Smearing bounds for an electron gas in two bands

Point charges Z fill space on a rigid background of charge density −3/(4πr_s³), with Coulomb forces, in Hartree units. We bound the ground-state energy per particle, ε, at r_s = 0.4, 1, 20 and 100.

Species | Fixed share | Z | Principal masses | Statistics
A | 0.4 | 1 | 1 | Fermi, eight flavours
B | 0.6 | 1 | 3, 3, 6 | Fermi, two flavours

Bounds are rounded outwards (lower ones down, upper ones up) unless marked ≈, and each species' trial energy is rounded up. Gaps come from the printed numbers.

Following Lieb and Narnhofer, smear each charge over a radius R, with a share Q(y) of it within yR. By Newton's theorem that lowers the repulsion, and with the self-energies Z²α/R added the electrostatic energy is positive. Here α = (1 + ∫₀¹Q²/y² dy)/2. The background costs ZβR²/(2r_s³) more, with β = ∫₀¹y² dQ. The best R = r_s∛(Zα/β) bounds the potential energy by −cZ^(5/3)/r_s, where c = (3/2)∛(α²β).

(a) The density ∝ (1 + 3y²)(1 − y³)/y² has Q = (4/5)y + (4/5)y³ − (1/5)y⁴ − (2/5)y⁶, so Q²/y² = 16/25 + (32/25)y² − (8/25)y³ + (16/25)y⁴ − (24/25)y⁵ + (1/25)y⁶ − (16/25)y⁷ + (4/25)y⁸ + (4/25)y¹⁰. Then 2α = 1 + 16/25 + 32/75 − 2/25 + 16/125 − 4/25 + 1/175 − 2/25 + 4/225 + 4/275 = 165688/86625, and β = 4/15 + 12/25 − 2/15 − 3/10 = 47/150. So ∛(α/β) = 1.451 and c ≤ 0.9890.

(b) The density ∝ (1 + 3y²)(1 − y⁵) has Q = (40/61)y³ + (72/61)y⁵ − (15/61)y⁸ − (36/61)y¹⁰, so Q²/y² = (1600/3721)y⁴ + (5760/3721)y⁶ + (5184/3721)y⁸ − (1200/3721)y⁹ − (5040/3721)y¹¹ − (5184/3721)y¹³ + (225/3721)y¹⁴ + (1080/3721)y¹⁶ + (1296/3721)y¹⁸. Then 2α = 1 + 320/3721 + 5760/26047 + 576/3721 − 120/3721 − 420/3721 − 2592/26047 + 15/3721 + 1080/63257 + 1296/70699 = 10573140/8413181, and β = 24/61 + 360/427 − 12/61 − 30/61 = 234/427. So ∛(α/β) = 1.047 and c ≤ 0.9006.

(c) The density ∝ y²(1 + 2y)(1 − y) has Q = (42/17)y⁵ + (35/17)y⁶ − (60/17)y⁷, so Q²/y² = (1764/289)y⁸ + (2940/289)y⁹ − (3815/289)y¹⁰ − (4200/289)y¹¹ + (3600/289)y¹². Then 2α = 1 + 196/289 + 294/289 − 3815/3179 − 350/289 + 3600/3757 = 51352/41327, and β = 30/17 + 105/68 − 140/51 = 115/204. So ∛(α/β) = 1.033 and c ≤ 0.9023.

The uniform ball has α = β = 3/5 and c = 9/10, the best of these. Ideal Fermi seas, with the masses' geometric mean, bound the kinetic energy by (0.4 × 0.238054 + 0.6 × 0.207960)/r_s² ≈ 0.219998/r_s². From above, fermions take the best of a Fermi sea, a polarized one and a polarized determinant of Gaussians on a bcc lattice. The species are either mixed but independent, or apart in neutral domains, and the table has each one's energy per particle.

r_s | 0.4 | 1 | 20 | 100
ε ≥, (a) | −1.098 | −0.7691 | −0.04891 | −0.009869
ε ≥, (b) | −0.877 | −0.6807 | −0.04449 | −0.008985
ε ≥, (c) | −0.881 | −0.6824 | −0.04457 | −0.009002
ε ≥, uniform balls | −0.876 | −0.6801 | −0.04446 | −0.008979
A mixed | 0.957 (sea) | 0.0254 (sea) | −0.02239 (crystal) | −0.005652 (crystal)
B mixed | 0.344 (sea) | −0.1744 (sea) | −0.03093 (crystal) | −0.006942 (crystal)
ε ≤, mixed | 0.590 | −0.0944 | −0.02751 | −0.006426
A apart | 2.020 (sea) | 0.1499 (sea) | −0.02805 (crystal) | −0.007457 (crystal)
B apart | 0.694 (sea) | −0.1610 (sea) | −0.03594 (crystal) | −0.008168 (crystal)
ε ≤, apart | 1.225 | −0.0366 | −0.03278 | −0.007883
best gap/(0.9/r_s) | 65% | 65% | 26% | 12%